Lower bounds from smaller clusters, for p p μ⁺ K⁻ π⁻

Five point charges move in continuous three-dimensional space, with H = Σ pᵢ²/2mᵢ + Σᵢ<ⱼ qᵢqⱼ/rᵢⱼ and ħ = 1. Particles 1 to 5 are p, p, K⁻, π⁻, μ⁺, with charges +1, +1, −1, −1, +1 and masses 8.88, 8.88, 4.672, 1.321, 1 in muon masses, so that energies are in muonic hartree. Only Coulomb forces act, and nothing decays. E is the bottom of the spectrum, at zero total momentum, with identical particles symmetric in space. Labels such as 13 name groups of particles. Bound E by splitting H.

Bounds are rounded outwards (lower ones down, upper ones up). Gaps, and percentages of them, come from the printed numbers.

If H is split into pieces, E is at least the sum of their ground energies. An attraction −g/r with kinetic energy νk²/2, where the momentum k is conjugate to the separation, has the ground energy −g²/(2ν). An isolated pair has ν = 1/mᵢ + 1/mⱼ:
attracting pairs | g | ν | energy alone
13, 23 | 1 | 1/8.88 + 1/4.672 | −1.531
14, 24 | 1 | 1/8.88 + 1/1.321 | −0.5750
35 | 1 | 1/4.672 + 1 | −0.4118
45 | 1 | 1/1.321 + 1 | −0.2846

Drop the repulsions (12, 15, 25, 34) and divide each particle's kinetic energy equally among its attractions. Rounded down, the pairs get ν₁₃ = ν₂₃ = 0.1276; ν₁₄ = ν₂₄ = 0.3086; ν₃₅ = 0.5713; ν₄₅ = 0.7523, so E ≥ −½[2 × 1/0.1276 + 2 × 1/0.3086 + 1/0.5713 + 1/0.7523] ≥ −12.6173. Better, particle 1 gives all to 13; 2 gives all to 23; 3 gives 0.5 to 13 and 0.5 to 23; 4 gives 0.5 to 14 and 0.5 to 24; 5 gives 0.5 to 35 and 0.5 to 45. Then ν₁₃ = ν₂₃ = 0.2196; ν₁₄ = ν₂₄ = 0.3785; ν₃₅ = ν₄₅ = 0.5, and E ≥ −½[2 × 1/0.2196 + 2 × 1/0.3785 + 2 × 1/0.5] ≥ −9.1958.

At zero total momentum p₁ can be eliminated, and any combination Σcₙpₙ with cⱼ − cᵢ = 1 (and c₁ = 0) is conjugate to the separation of i and j. A semidefinite program picks
k₁₃ = 0.593p₂ + p₃ + 0.392p₄ + 0.528p₅, ν₁₃ = 0.268
k₁₄ = 0.199p₂ + 0.132p₃ + p₄ + 0.28p₅, ν₁₄ = 0.462
k₂₃ = −0.593p₂ + 0.407p₃ − 0.2p₄ − 0.065p₅, ν₂₃ = 0.268
k₂₄ = −0.199p₂ − 0.067p₃ + 0.801p₄ + 0.081p₅, ν₂₄ = 0.462
k₃₅ = −0.072p₃ + 0.067p₄ + 0.928p₅, ν₃₅ = 0.688
k₄₅ = 0.017p₃ − 0.269p₄ + 0.731p₅, ν₄₅ = 0.756
To three decimals, Σνk² is 0.225p₂² + 0.326p₃² + 0.868p₄² + 1.112p₅² + 0.225p₂·p₃ + 0.225p₂·p₄ + 0.225p₂·p₅ + 0.225p₃·p₄ + 0.225p₃·p₅ + 0.225p₄·p₅, and twice the kinetic energy is 0.225p₂² + 0.327p₃² + 0.87p₄² + 1.113p₅² + 0.225p₂·p₃ + 0.225p₂·p₄ + 0.225p₂·p₅ + 0.225p₃·p₄ + 0.225p₃·p₅ + 0.225p₄·p₅. Unrounded, the latter minus the former is positive semidefinite. So E ≥ −½[2 × 1/0.268 + 2 × 1/0.462 + 1/0.688 + 1/0.756] ≥ −7.2840.

A triple can also keep part of a repulsion. Each takes a positive part of the kinetic form, which fixes its three ν (rounded here, with their shares of the isolated values; the rest of each is spent in triples that lack that pair). Its energy is at least inf (hφ)/φ for its Hamiltonian h and any φ > 0 (Barta). Here log φ is a polynomial of 255 terms in compactified distances, and Bernstein expansions verify the infimum. With optimized shares:
134 (and likewise 234): potential −0.26/r₁₃ − 0.46/r₁₄ + 0.48/r₃₄, with ν₁₃ = 0.08468 (26%), ν₁₄ = 0.26505 (30%), ν₃₄ = 0.05010 (5.2%). Its pair 13 alone would have −0.3991, and the triple is above −0.40084.
123: potential −0.58/r₁₃ − 0.58/r₂₃ + 0.7/r₁₂, with ν₁₃ = 0.1843 (56%), ν₂₃ = 0.1843 (56%), ν₁₂ = 0.0025 (1.1%). Its pair 13 alone would have −0.9126, and the triple is above −0.91796.
135 (and likewise 235): potential −0.16/r₁₃ − 0.48/r₃₅ + 0.48/r₁₅, with ν₁₃ = 0.05041 (15%), ν₃₅ = 0.45372 (37%), ν₁₅ = 0.20165 (18%). Its pair 13 alone would have −0.2539, and the triple is above −0.25800.
124: potential −0.25/r₁₄ − 0.25/r₂₄ + 0.3/r₁₂, with ν₁₄ = 0.1894 (22%), ν₂₄ = 0.1894 (22%), ν₁₂ < 0.0001. Its pair 14 alone would have −0.1650, and the triple is above −0.17075.
145 (and likewise 245): potential −0.29/r₁₄ − 0.48/r₄₅ + 0.52/r₁₅, with ν₁₄ = 0.1959 (23%), ν₄₅ = 0.5366 (31%), ν₁₅ = 0.0841 (7.6%). Its pair 14 alone would have −0.2147, and the triple is above −0.21608.
345: potential −0.04/r₃₅ − 0.04/r₄₅ + 0.04/r₃₄, with ν₃₅ = 0.05886 (4.8%), ν₄₅ = 0.05912 (3.4%), ν₃₄ < 0.00001. Its pair 35 alone would have −0.01359, and the triple is above −0.01641.
So E ≥ −2 × 0.40084 − 0.91796 − 2 × 0.25800 − 0.17075 − 2 × 0.21608 − 0.01641 ≥ −2.8550.

From above, 300 correlated Gaussians give E ≤ −2.2021, in ball arithmetic. Relative to that energy:
pieces | E ≥ | gap | seconds
pairs, equal shares | −12.6173 | 473% | –
pairs, tuned shares | −9.1958 | 318% | –
pairs, mixed momenta | −7.2840 | 231% | 0.05
triples | −2.8550 | 30% | 170
Thus −2.8550 ≤ E ≤ −2.2021, from the row for triples. Triples close 87% of the gap that pairs leave.

The rest is uncertified. The triples' own trial energies add up to −2.8321, so up to about 3.5% of their gap comes from bounding them, and the rest from the splitting. With the repulsions dropped, the best triples would give about −7.03. In the Gaussian state the repulsion is 1.09 (12), 0.00906 (15, 25) and 0.817 (34), or 38% of the pairs' gap of 5.0819. Each triple's mean in that state exceeds its bound. The last column is the loss, relative to |E|, of the best splitting without that triple and its copies.
triple | mean | excess, over all copies | loss without it
134 (×2) | −0.29351 | 0.21466 | 30%
123 | −0.86122 | 0.05674 | 50%
135 (×2) | −0.20345 | 0.10910 | 14%
124 | −0.04373 | 0.12702 | 8.8%
145 (×2) | −0.16781 | 0.09654 | 19%
345 | 0.03230 | 0.04871 | under 0.5%

The relaxations' optimal ⟨1/r⟩, beside the Gaussian state's:
pairs | coupling | pairs' optimum | triples' optimum | Gaussians
12 | +1 | dropped | 0.29 | 1.09
13, 23 | −1 | 3.73 | 1.7 | 2.16
14, 24 | −1 | 2.16 | 0.84 | 0.996
15, 25 | +1 | dropped | not resolved | 0.00453
34 | +1 | dropped | 0.099 | 0.817
35 | −1 | 1.45 | 0.48 | 0.00453
45 | −1 | 1.32 | 0.39 | 0.00453